Onsager's lower bound for Dy³³⁺

Dy³³⁺ (arsenic-like dysprosium) has 33 electrons and a fixed nucleus, with H = Σᵢ(−½∇ᵢ² − 66/rᵢ) + W (continuum, nonrelativistic, atomic units), where W sums 1/rᵢⱼ over 528 pairs. Bound its lowest energy E by replacing W with a one-electron potential.

Bounds are rounded outwards (lower ones down, upper ones up). Gaps and percentages come from the printed numbers.

The Hartree–Fock determinant [Ar] 3d¹⁰ 4s² 4p³ ⁴S° gives E ≤ −11042. Its repulsion, 2419, is a spherical Hartree energy of 2622 less X = 203 for exchange and self-interaction. Dropping W leaves hydrogenic shells with 2, 8, 18 and 5 electrons, so E ≥ −66²(2/2 + 8/8 + 18/18 + 5/32) ≥ −13749.

Smear each electron into a unit cloud ∝ exp(−|x − xᵢ|²/s²). By Newton's theorem two clouds repel by at most 1/rᵢⱼ, and the 33 clouds minus any screening charge σ have positive Coulomb energy, a square that we drop. If σ is a sum of Gaussians with charges q and radii a,

W ≥ Σᵢu(rᵢ) − D,  u(r) = Σq erf(r/√(a² + s²))/r − 1/(√(2π)s),  D = ΣΣqq′/√(π(a² + a′²)).

The electrons are now independent, so E is at least the sum of the 33 lowest levels of −½∇² − 66/r + u, less D. One Gaussian, with q = 29.6, a = 0.15 and s = 0.05, makes u = 29.6 erf(r/√0.025)/r − 1/(0.05√(2π)) and D = 29.6²/(0.15√(2π)) ≤ 2330.25. Sturm counts bound the levels from below, per electron: 1s² −1976.65, 2s² −364.90, 2p⁶ −358.71, 3s² −119.97, 3p⁶ −114.17, 3d¹⁰ −100.52, 4s² −63.46, 4p³ −61.05, so E ≥ −9075.59 − 2330.25 ≥ −11406.

Mean radii run from 0.023 to 0.50, so let each electron take, at each r, the allowed s that makes u largest. Each row refits the parameters (the first four rows start from the later ones), and its gap is measured from −11042.

Gaussians in σ | total charge | allowed widths | E ≥ | gap | gap/X | seconds
1 | 29.6 | 0.05 | −11406 | 364 | 1.79 | 0.7
4 | 33.1 | 0.044 | −11351 | 309 | 1.52 | 0.6
4 | 33.1 | 0.028, 0.074 | −11274 | 232 | 1.14 | 0.7
4 | 32.9 | 0.025, 0.052, 0.11 | −11256 | 214 | 1.05 | 1
1 | 28.9 | all | −11336 | 294 | 1.45 | 0.5
2 | 31.7 | all | −11240 | 198 | 0.975 | 0.7
3 | 32.7 | all | −11233 | 191 | 0.941 | 2
4 | 33 | all | −11231 | 189 | 0.931 | 2

Of the first row's gap, more Gaussians alone remove 15%, free widths alone 19%, and both 48%.

With the single width 0.044, (q, a) = (1.1, 0.047), (5.7, 0.067), (17.9, 0.17), (8.4, 0.38) gives D ≤ 2447.00 and, per electron, the lower bounds 1s² −1952.27, 2s² −357.73, 2p⁶ −348.03, 3s² −117.90, 3p⁶ −112.20, 3d¹⁰ −99.71, 4s² −59.39, 4p³ −56.94, so E ≥ −8903.88 − 2447.00 ≥ −11351.

The last row's (q, a) = (1.7, 0.022), (5.8, 0.063), (16.8, 0.17), (8.7, 0.39) gives D ≤ 2540.88 (the unrounded sum of self-energies near 52.4, 213, 662, 77.4 and cross terms near 167, 188, 42.7, 606, 144, 388). At a few radii, with one term for each Gaussian and the smeared electron's self-energy last, adding the terms as rounded:

r | best s | u(r) | screened charge 66 − ru
0.01 | 0.015 | 69 + 100 + 111 + 25 − 27 = 278 | 63.2
0.02 | 0.017 | 59 + 97 + 110 + 25 − 23 = 268 | 60.6
0.05 | 0.027 | 32.6 + 80.9 + 107.1 + 25.0 − 14.8 = 230.8 | 54.5
0.1 | 0.042 | 17.0 + 54.4 + 97.6 + 24.5 − 9.5 = 184.0 | 47.6
0.2 | 0.070 | 8.5 + 28.9 + 73.6 + 22.8 − 5.7 = 128.1 | 40.4
0.5 | 0.19 | 3.40 + 11.60 + 33.41 + 15.61 − 2.10 = 61.92 | 35.0
1 | 0.43 | 1.70 + 5.79 + 16.76 + 8.57 − 0.93 = 31.89 | 34.1

Its lowest levels, beside those of the bare nucleus:

subshell | electrons | −66²/2n² | level ≥ | running sum
1s | 2 | −2178 | −1914.23 | −3828.46
2s | 2 | −545 | −351.47 | −4531.40
2p | 6 | −545 | −338.68 | −6563.48
3s | 2 | −242 | −114.89 | −6793.26
3p | 6 | −242 | −109.06 | −7447.62
3d | 10 | −242 | −98.09 | −8428.52
4s | 2 | −136 | −53.75 | −8536.02
4p | 3 | −136 | −51.25 | −8689.77

So E ≥ −8689.77 − 2540.88 ≥ −11231, and the gap of 189 is 1.7% of the upper bound's size and 7.8% of the repulsion. Deleting each Gaussian in turn, without refitting, costs 46, 236, 713 and 78.

Evaluating each step in the determinant splits the gap (uncertified):

source | first row | last row
smearing | 176.9 | 83.1
square: clouds about their mean | 131.3 | 103.8
square: that mean minus σ | 47.9 | 0.4
the rest: orbital relaxation, mesh and rounding | 7.9 | 1.7

The hole energy, u minus the potential of σ, stands in for exchange. Per electron:

orbital | ⟨r⟩ | s there | exchange | hole energy | ratio
1s | 0.023 | 0.018 | −23.0 | −35.2 | 1.5
2s | 0.097 | 0.041 | −9.24 | −16.1 | 1.7
2p | 0.083 | 0.036 | −9.14 | −18.0 | 2.0
3s | 0.25 | 0.086 | −4.44 | −7.98 | 1.8
3p | 0.24 | 0.083 | −4.28 | −8.42 | 2.0
3d | 0.21 | 0.073 | −4.05 | −8.88 | 2.2
4s | 0.50 | 0.19 | −1.65 | −3.81 | 2.3
4p | 0.50 | 0.19 | −1.71 | −3.88 | 2.3

Summed over the determinant's electrons, hole energies overshoot exchange by 24, 67, 80 and 11 in shells n = 1, 2, 3 and 4. The gap is 3.8 times the 4p orbital's binding energy, 50.2, far too coarse for ionization energies.